Seven neutrons in the 0j15/2 shell with pairing and a hexadecapole force: bounds on the lowest I = 33/2 level

Seven neutrons occupy one j = 15/2 orbit, a finite basis of 16 states. In MeV,
H = −2 n₀ − 0.56 n₂ + 0.11 n₄ + 0.44 n₆ + 0.16 n₈ − 0.34 n₁₀ − 0.16 n₁₂ + 0.47 n₁₄,
where n_J counts the pairs of angular momentum J = 0, 2, …, 14. The pair energies are those of a hexadecapole–hexadecapole attraction, rounded, with a further 1 MeV of attraction for J = 0. Bound E, the lowest of the 19 levels with total spin I = 33/2.

Bounds are rounded outwards (lower ones down, upper ones up), and the certificate's collected terms down. Gaps and percentages come from the printed numbers.

⟨H⟩ depends only on the mean n_J ≥ 0, so minimizing it under any conditions that every state obeys bounds E from below. There are 7·6/2 = 21 pairs, so E ≥ 21·(−2) = −42. Written as a sum over pairs, I² fixes X = 6 n₂ + 20 n₄ + 42 n₆ + 72 n₈ + 110 n₁₀ + 156 n₁₂ + 210 n₁₄ at I(I + 1) + 7·5·j(j + 1) = 1155/4 + 8925/4 = 2520. These sum rules give −12.36, at n₀ = 9 and n₁₄ = 12.

The square of the rank-k multipole operator (k = 2, …, 15) can't be negative. Recoupled into pairs, it is G_k = 7 + 2 Σ R_k(J) n_J ≥ 0, with R_k(J) = −16{15/2 15/2 J; 15/2 15/2 k} (a 6j symbol). With v particles unpaired (the seniority), the quasi-spin Casimir gives n₀ = (7 − v)(11 − v)/32. The levels divide into 1 with v = 3, 6 with v = 5 and 12 with v = 7, so n₀ ≤ 1.

Of these 15 inequalities the minimum violates eight. Each step imposes the violated one that raises the bound most. Only the closest runners-up are named, and bounds come from the unrounded minima.
1. Imposing n₀ ≤ 1 gives E ≥ −7.55, at n₀ = 1, n₁₀ = 300/23 and n₁₂ = 160/23. In its place, G₉ (which was −12) would give −7.69, G₃ (which was −18) would give −8.88 and G₇ (which was −15) would give −9.33.
2. G₁₀ = 7 + (1560090 n₀ − 747270 n₂ + 527850 n₄ − 449190 n₆ + 474810 n₈ − 515014 n₁₀ − 244902 n₁₂ − 12054 n₁₄)/780045 is −1.80 there. Imposing G₁₀ ≥ 0 gives E ≥ −6.86, at n₀ = 1, n₂ ≈ 3.70, n₁₀ ≈ 0.973 and n₁₂ ≈ 15.33. In its place, G₂ (which was −9.4) would give −6.95, G₁₁ (which was −4.0) would give −7.28 and G₉ (which was −0.027) would give −7.54.
3. G₉ ≈ 7 − 2 n₀ + 0.7563 n₂ − 0.2382 n₄ − 0.0643 n₆ + 0.1801 n₈ − 0.0682 n₁₀ − 0.5947 n₁₂ − 0.0539 n₁₄ is −1.38 there. Imposing G₉ ≥ 0 gives E ≥ −6.71, at n₀ = 1, n₈ ≈ 1.17, n₁₀ ≈ 11.16, n₁₂ ≈ 7.46 and n₁₄ ≈ 0.211. In its place, G₃ (which was −10) would give −6.84.
4. G₂ = 7 + (3570 n₀ + 3074 n₂ + 2010 n₄ + 602 n₆ − 798 n₈ − 1710 n₁₀ − 1526 n₁₂ + 490 n₁₄)/1785 is −8.53 there. Imposing G₂ ≥ 0 gives E ≥ −6.40, at n₀ = 1, n₂ ≈ 2.84, n₈ ≈ 0.338, n₁₀ ≈ 4.32, n₁₂ ≈ 11.53 and n₁₄ ≈ 0.973. In its place, G₁₁ (which was −3.1) would give −6.56.
5. G₃ = 7 − (881790 n₀ + 642694 n₂ + 194470 n₄ − 236642 n₆ − 400722 n₈ − 164970 n₁₀ + 294294 n₁₂ + 248430 n₁₄)/440895 is −5.46 there. Imposing G₃ ≥ 0 gives E ≥ −5.51, at n₀ = 1, n₂ ≈ 1.7438, n₄ ≈ 0.62723, n₁₀ ≈ 8.9124, n₁₂ ≈ 5.8121 and n₁₄ ≈ 2.9045.
6. G₁₁ ≈ 7 − 2 n₀ + 1.00728 n₂ − 0.75453 n₄ + 0.56429 n₆ − 0.19777 n₈ − 0.6286 n₁₀ − 0.11672 n₁₂ − 0.00348 n₁₄ is −0.0076 there. Imposing G₁₁ ≥ 0 gives E ≥ −5.51, at n₀ = 1, n₂ ≈ 1.75, n₄ ≈ 0.623, n₈ ≈ 0.00491, n₁₀ ≈ 8.91, n₁₂ ≈ 5.81 and n₁₄ ≈ 2.90.
Now all 15 hold, and G₉ is no longer tight. For a certificate, subtract the conditions with rounded multipliers, collect terms, and give all 21 pairs the lowest coefficient:
H ≥ H − 2.449 (1 − n₀) − 0.3592 G₁₀ − 0.2386 G₂ − 0.1641 G₃ − 0.001662 G₁₁ − 0.004372 (X − 2520)
≥ 3.2235 − 0.4151 n₀ − 0.4155 n₂ − 0.4156 n₄ + 0.2937 n₆ − 0.4156 n₈ − 0.4156 n₁₀ − 0.4156 n₁₂ − 0.4156 n₁₄
≥ 3.2235 − 21·0.4156 ≥ −5.51.
Leaving out one group at a time, the linear program falls to −7.07 without the even-rank G_k, to −6.65 without the odd-rank G_k and to −6.10 without seniority.

Trial states in this sector bound E from above. The one of seniority 3, with n_J ≈ 1.00, 0.52, 1.69, 2.19, 2.21, 3.14, 4.93, 5.32, gives E ≤ −0.14. One of greatest G₂, with n_J ≈ 0.35, 1.01, 2.19, 2.47, 2.36, 2.61, 3.56, 6.45, gives E ≤ 2.01. The best I = 33/2 vector in 112 determinants (10 ms), with n_J ≈ 0.51, 1.26, 1.11, 1.31, 2.34, 4.62, 5.75, 4.10, gives E ≤ −1.21. The best vector's excess of 4.30 MeV over −5.51 comes from the certificate's terms (multiplier times value in the unrounded state), led by 2.449·0.492 for (1 − n₀) (28%), 0.3592·3.31 for G₁₀ (28%), 0.7093·1.31 for n₆ (22%), 0.2386·2.61 for G₂ (14%) and 0.1641·2.07 for G₃ (8%).

For O of the form a†a†a† (T1) or a†a†a (T2), the three-body terms of O†O + OO† ≥ 0 cancel, which leaves 40 matrix conditions on the n_J, of size ≤ 8. Step 6 violates 24, above all T1 at rank 3/2. That one implies −14 n₀ − 14 n₂ − 14 n₄ + 39 n₆ + 121 n₈ − 14 n₁₀ − 14 n₁₂ − 14 n₁₄ ≥ 0, where step 6 has −293, and this cut alone gives −4.70. With all 40, a minimum (uncertified) has n_J ≈ 1.00, 1.53, 0.41, 0.85, 1.98, 5.78, 5.49, 3.96.
conditions | E ≥ | gap | time
sum rules | −12.36 | 453% | <1 ms
linear program | −5.51 | 175% | 2 ms
+ T1 | −3.52 | 94% | 20 ms
+ T2 | −3.11 | 77% | 50 ms
Gaps to the upper bound are shares of the 2.46 MeV of binding below 1.25, the mean energy of all states. So −3.11 ≤ E ≤ −1.21 MeV, with the lower bound from the T2 row, whose own certificate isn't printed.

Adding ⟨H⟩ ≤ −1.21 and extremizing each n_J encloses its mean in the true lowest state.
J | linear program | + T1, T2
0 | 0.00 to 1.00 | 0.01 to 1.00
2 | 0.00 to 3.75 | 0.47 to 2.39
4 | 0.00 to 4.34 | 0.07 to 2.05
6 | 0.00 to 4.67 | 0.19 to 2.65
8 | 0.00 to 7.34 | 1.25 to 4.55
10 | 0.53 to 10.41 | 2.52 to 7.09
12 | 1.14 to 11.04 | 3.14 to 7.70
14 | 1.74 to 6.60 | 2.99 to 5.56